Order of two Bloch levels at H in a hexagonal lattice with space group P6̄m2

A particle in the infinite continuum has H = −∇² + V, with

V = 0.8 C₁ − 0.6 C₂
C₁ = [cos x + cos y + cos(x − y)] cos z
C₂ = [sin x − sin y − sin(x − y)] cos z

The coordinates are the phases bᵢ·r of the cell's reciprocal basis, so ∇² = ∂x² + ∂x∂y + ∂y² + 1.5∂z², with energies in units of ħ²b₁²/2m. Reciprocal vectors G = (h, j, l) have integer entries, and |G|² = h² + hj + j² + 1.5l².

At Bloch vectors ±k, with k = (1/3, 1/3, 1/2), sector A is even under (x, y, z) → (−x + y, y, z) and (−y, x − y, −z). Sector B is even under (−y, −x, −z), and odd under (−x + y, y, z). Bound their lowest levels, E_A and E_B, and Δ = E_B − E_A.

Bounds are rounded outwards (lower ones down, upper ones up), and each term in a sum's upper bound is rounded up. Percentages, and bounds on Δ for this V, come from the printed numbers.

Term by term V ≥ −(0.8×3 + 0.6×3) = −4.2, and subdividing the cell proves V ≥ v = −2.76.

Sector A has symmetrized waves of kinetic energy 17/24, 41/24, 65/24, …, of which eight are needed.

function | kinetic energy t | mean square
f₁ = [cos(2x/3 − y/3) + cos(x/3 − 2y/3) + cos(x/3 + y/3)] cos(z/2) | 17/24 | 3/4
f₂ = [cos(4x/3 − 2y/3) + cos(2x/3 − 4y/3) + cos(2x/3 + 2y/3)] cos(z/2) | 41/24 | 3/4
f₃ = [cos(5x/3 − 4y/3) + cos(5x/3 − y/3) + cos(4x/3 − 5y/3) + cos(4x/3 + y/3) + cos(x/3 − 5y/3) + cos(x/3 + 4y/3)] cos(z/2) | 65/24 | 3/2
f₄ = [sin(5x/3 − 4y/3) − sin(5x/3 − y/3) + sin(4x/3 − 5y/3) − sin(4x/3 + y/3) − sin(x/3 − 5y/3) + sin(x/3 + 4y/3)] cos(z/2) | 65/24 | 3/2
f₅ = [cos(2x/3 − y/3) + cos(x/3 − 2y/3) + cos(x/3 + y/3)] cos(3z/2) | 89/24 | 3/4
f₆ = [cos(4x/3 − 2y/3) + cos(2x/3 − 4y/3) + cos(2x/3 + 2y/3)] cos(3z/2) | 113/24 | 3/4
f₇ = [cos(5x/3 − 4y/3) + cos(5x/3 − y/3) + cos(4x/3 − 5y/3) + cos(4x/3 + y/3) + cos(x/3 − 5y/3) + cos(x/3 + 4y/3)] cos(3z/2) | 137/24 | 3/2
f₈ = [sin(5x/3 − 4y/3) − sin(5x/3 − y/3) + sin(4x/3 − 5y/3) − sin(4x/3 + y/3) − sin(x/3 − 5y/3) + sin(x/3 + 4y/3)] cos(3z/2) | 137/24 | 3/2

C₁f₁ = (1/2) f₁ + (1/2) f₂ + (1/4) f₃ + (1/2) f₅ + (1/2) f₆ + (1/4) f₇
C₂f₁ = −(1/4) f₄ − (1/4) f₈
Vf₁ = 0.4 f₁ + 0.4 f₂ + 0.2 f₃ + 0.15 f₄ + 0.4 f₅ + 0.4 f₆ + 0.2 f₇ + 0.15 f₈

So f₁ has energy θ = 17/24 + 0.4 = 133/120, and squared couplings (after normalization) w₂ = 0.4² = 0.16, w₃ = 0.2²×2 = 0.08, w₄ = 0.15²×2 = 0.045, w₅ = 0.4² = 0.16, w₆ = 0.4² = 0.16, w₇ = 0.2²×2 = 0.08 and w₈ = 0.15²×2 = 0.045. Orthogonal to f₁, H ≥ t + v ≥ 41/24 − 2.76 = −631/600. By the Schur complement, any E below −631/600 with Σ w/(t + v − E) ≤ θ − E is a lower bound. At E = −1.14 the sum is 0.16/(53/600) + 0.125/(653/600) + 0.16/(1253/600) + 0.16/(1853/600) + 0.125/(2453/600) ≤ 1.812 + 0.115 + 0.077 + 0.052 + 0.031 = 2.087, and θ − E = 1349/600, so E_A ≥ −1.14. Temple's inequality gives nothing from f₁, since −631/600, the bound on the sector's second level, doesn't exceed θ. V averages 0 in f₂, so f₁ + u f₂ has energy (133/120 + 0.8 u + (41/24) u²)/(1 + u²), and u = −0.5 gives E_A ≤ 0.91.

Sector B starts at t = 17/24, 41/24, 65/24, …, of which eight are needed.

function | t | mean square
g₁ = [sin(2x/3 − y/3) − sin(x/3 − 2y/3) − sin(x/3 + y/3)] sin(z/2) | 17/24 | 3/4
g₂ = [sin(4x/3 − 2y/3) − sin(2x/3 − 4y/3) − sin(2x/3 + 2y/3)] sin(z/2) | 41/24 | 3/4
g₃ = [sin(5x/3 − 4y/3) + sin(5x/3 − y/3) − sin(4x/3 − 5y/3) − sin(4x/3 + y/3) − sin(x/3 − 5y/3) − sin(x/3 + 4y/3)] sin(z/2) | 65/24 | 3/2
g₄ = [cos(5x/3 − 4y/3) − cos(5x/3 − y/3) − cos(4x/3 − 5y/3) + cos(4x/3 + y/3) + cos(x/3 − 5y/3) − cos(x/3 + 4y/3)] sin(z/2) | 65/24 | 3/2
g₅ = [sin(2x/3 − y/3) − sin(x/3 − 2y/3) − sin(x/3 + y/3)] sin(3z/2) | 89/24 | 3/4
g₆ = [sin(4x/3 − 2y/3) − sin(2x/3 − 4y/3) − sin(2x/3 + 2y/3)] sin(3z/2) | 113/24 | 3/4
g₇ = [sin(5x/3 − 4y/3) + sin(5x/3 − y/3) − sin(4x/3 − 5y/3) − sin(4x/3 + y/3) − sin(x/3 − 5y/3) − sin(x/3 + 4y/3)] sin(3z/2) | 137/24 | 3/2
g₈ = [cos(5x/3 − 4y/3) − cos(5x/3 − y/3) − cos(4x/3 − 5y/3) + cos(4x/3 + y/3) + cos(x/3 − 5y/3) − cos(x/3 + 4y/3)] sin(3z/2) | 137/24 | 3/2

C₁g₁ = −(1/2) g₁ + (1/2) g₂ − (1/4) g₃ + (1/2) g₅ − (1/2) g₆ + (1/4) g₇
C₂g₁ = −(1/4) g₄ + (1/4) g₈
Vg₁ = −0.4 g₁ + 0.4 g₂ − 0.2 g₃ + 0.15 g₄ + 0.4 g₅ − 0.4 g₆ + 0.2 g₇ − 0.15 g₈

Here θ = 17/24 − 0.4 = 37/120, and w₂ = 0.4² = 0.16, w₃ = 0.2²×2 = 0.08, w₄ = 0.15²×2 = 0.045, w₅ = 0.4² = 0.16, w₆ = 0.4² = 0.16, w₇ = 0.2²×2 = 0.08 and w₈ = 0.15²×2 = 0.045. E must stay below 41/24 − 2.76 = −631/600. At E = −1.19 the sum is 0.16/(83/600) + 0.125/(683/600) + 0.16/(1283/600) + 0.16/(1883/600) + 0.125/(2483/600) ≤ 1.157 + 0.110 + 0.075 + 0.051 + 0.031 = 1.424, and θ − E = 899/600, so E_B ≥ −1.19. Temple fails, as −631/600 ≤ θ. V averages 0 in g₂, so g₁ + u g₂ has energy (37/120 + 0.8 u + (41/24) u²)/(1 + u²), and u = −0.27 gives E_B ≤ 0.21.

So far −2.1 ≤ Δ ≤ 1.35, which leaves the order open. Now let P project on a sector's n functions of least kinetic energy, listed above or not. Ritz's upper bound ignores the rest. Schur's lower bound keeps the couplings to them, but lowers V to −2.76 among them. Aronszajn's lowers W = V + 2.76 ≥ 0 to WP(PWP)⁻¹PW, and also bounds the second level, which Temple's inequality needs.

sector | n | Ritz (upper) | Schur | Aronszajn | Temple | (upper − best lower)/splitting | time
A | 1 | 1.11 | −1.14 | −1.08 | no bound | 286% | 5 ms
A | 4 | 0.85 | 0.54 | 0.60 | no bound | 33% | 5 ms
A | 11 | 0.765 | 0.748 | 0.749 | 0.678 | 2.1% | 5 ms
A | 25 | 0.75484 | 0.75385 | 0.75389 | 0.74377 | 0.12% | 7 ms
A | 60 | 0.7540599 | 0.7540559 | 0.7540560 | 0.7539719 | 0.00051% | 11 ms
B | 1 | 0.31 | −1.19 | −1.11 | no bound | 186% | 5 ms
B | 4 | 0.15 | −0.26 | −0.18 | −0.51 | 43% | 4 ms
B | 11 | −0.0040 | −0.0134 | −0.0129 | −0.0393 | 1.2% | 5 ms
B | 25 | −0.0097 | −0.0109 | −0.0109 | −0.0166 | 0.16% | 6 ms
B | 60 | −0.0106495 | −0.0106555 | −0.0106554 | −0.0107194 | 0.00077% | 11 ms

Hence −0.7647153 ≤ Δ ≤ −0.7647055, and B is lower. Among all the levels at this k (uncertified), E_A is band 5 and E_B is band 2.

First-order perturbation theory gives Δ = −0.8. Second order gives 133/120 − 0.16/1 − 0.125/2 − 0.16/3 − 0.16/4 − 0.125/5 ≈ 0.768 for A, which is provably too high, by about 1.8% of |Δ|. For B it gives 37/120 − 0.16/1 − 0.125/2 − 0.16/3 − 0.16/4 − 0.125/5 ≈ −0.033, which is provably too low, by about 2.9% of |Δ|.

By Hellmann–Feynman, ⟨C⟩ is a level's slope in that term's amplitude. The means in the converged states are uncertified, and the last column is proved.

term | mean in f₁ | in state A | in g₁ | in state B | Δ without the term
C₁ | 1/2 | −0.17 | −1/2 | −1.24 | [−0.000001, 0.000001]
C₂ | 0 | 0.31 | 0 | 0.03 | [−0.847, −0.846]